Hydrogen in a lens-shaped cavity and an electric field

Hard paraboloids keep an electron to r + z < 2 and r − z < 8, with H = −½∇² − 1/r + 0.05z, in atomic units. Enclose E, the lowest level with L_z = 1, in the 3D continuum.

Bounds are rounded outwards (lower ones down, upper ones up), as are the least and greatest ratios before they are added. Gaps come from the printed numbers.

The cavity runs from z = −4 to 1, so the free atom gives E ≥ −0.125 − 0.2.

With ξ = r + z, η = r − z and ψ = (x + iy) f(ξ)g(η), r(H − ε)ψ/ψ = α(ξ) + β(η) − 1, where
  αf = −ξf″ − 2f′ + (0.0125ξ² − ½εξ)f,
  βg = −ηg″ − 2g′ + (−0.0125η² − ½εη)g.
For positive f and g that vanish at the wall, min α + min β ≥ 1 proves E ≥ ε, and max α + max β ≤ 1 proves E ≤ ε, since (H − ε)ψ/ψ then has one sign (Barta). Put ξ = 2t in f and η = 8t in g, with derivatives in t from now on. When a quotient's numerator and denominator are expanded in t^j(1 − t)^(n − j), it is a weighted mean of the ratios of their coefficients.

At ε = 0.4:
  αf = −½t f″ − f′ − (0.4t − 0.05t²)f, and a finite α needs f″(1) = −2f′(1),
  f = (1 − t)(2 − t) = 2 − 3t + t²,
  α = (3 − 0.8t + ½t² − 0.05t³)/(2 − t),
  with ratios 3/2 ≈ 1.500, 8.2/5 ≈ 1.640, 7.9/4 ≈ 1.975, 2.65/1 ≈ 2.650.
  βg = −0.125t g″ − 0.25g′ − (1.6t + 0.8t²)g, and a finite β needs g″(1) = −2g′(1),
  g = (1 − t)(1 + 2t + 2t² − 4t³ + t⁴) = 1 + t − 6t³ + 5t⁴ − t⁵,
  β = (−0.25 − 1.85t + 4.75t² − 8.55t³ + 4.8t⁴ + 1.6t⁵ − 0.8t⁶)/(1 + 2t + 2t² − 4t³ + t⁴),
  with ratios −0.25/1 ≈ −0.250, −3.35/8 ≈ −0.419, −8.25/27 ≈ −0.306, −13.05/44 ≈ −0.297, −14.6/36 ≈ −0.406, −6.2/14 ≈ −0.443, −0.3/2 ≈ −0.150.
Since 1.50 − 0.45 > 1, E ≥ 0.4.

At ε = 0.58:
  αf = −½t f″ − f′ − (0.58t − 0.05t²)f,
  f = (1 − t)(72 − 47t + 6t² + t³) = 72 − 119t + 53t² − 5t³ − t⁴,
  α = (119 − 81.76t + 20.86t² − 5.83t³ − 0.28t⁴ + 0.05t⁵)/(72 − 47t + 6t² + t³),
  with ratios 119/72 ≈ 1.65278, 513.24/313 ≈ 1.63974, 883.82/538 ≈ 1.64279, 756.19/457 ≈ 1.65468, 318.6/192 ≈ 1.65938, 52.04/32 ≈ 1.62625.
  βg = −0.125t g″ − 0.25g′ − (2.32t + 0.8t²)g,
  g = (1 − t)(2 + 8t + 5t² − 2t³ − 9t⁴ + t⁵ + 2t⁶) = 2 + 6t − 3t² − 7t³ − 7t⁴ + 10t⁵ + t⁶ − 2t⁷,
  β = (−1.5 − 3.89t − 8.91t² + 10.75t³ − 8.11t⁴ + 8.48t⁵ + 4.88t⁶ − 5.44t⁷ − 1.6t⁸)/(2 + 8t + 5t² − 2t³ − 9t⁴ + t⁵ + 2t⁶),
  with ratios −1.5/2 ≈ −0.75000, −15.89/24 ≈ −0.66208, −78.14/117 ≈ −0.66786, −208.4/308 ≈ −0.67662, −329.16/476 ≈ −0.69151, −314.81/437 ≈ −0.72039, −168.18/230 ≈ −0.73122, −41.62/63 ≈ −0.66063, −5.34/7 ≈ −0.76286.
Since 1.6594 − 0.6606 < 1, E ≤ 0.58.

Polynomials fitted to flatten α and β do better, and are checked exactly. Numerical solutions guide the fits and each ε. The ranges are taken at ε ≈ E, and gaps are relative to the rise 0.684 above the free level. Degree 2 gave no enclosure.
degree | range of α | range of β | lower | upper | relative gap | seconds
3 | 0.037 | 0.73 | 0.34 | 0.86 | 0.76 | 0.2
4 | 0.012 | 0.32 | 0.49 | 0.69 | 0.29 | 0.2
6 | 2.3e-5 | 0.0053 | 0.5573 | 0.5598 | 0.0037 | 0.1
8 | 3.6e-9 | 4.2e-4 | 0.55846 | 0.55865 | 2.8e-4 | 0.1
11 | 1.0e-12 | 4.3e-7 | 0.55855166 | 0.55855186 | 2.9e-7 | 0.2
15 | 2.8e-15 | 1.8e-10 | 0.558551758090 | 0.558551758170 | 1.2e-10 | 0.2
α and β approach the separation constants 1.654 and −0.654 (uncertified).

Varying the limit on r + z:
limit on r + z | lower | upper
1.4 | 0.91565 | 0.91566
1.8 | 0.65321 | 0.65322
2 | 0.55855 | 0.55856
2.8 | 0.30937 | 0.30938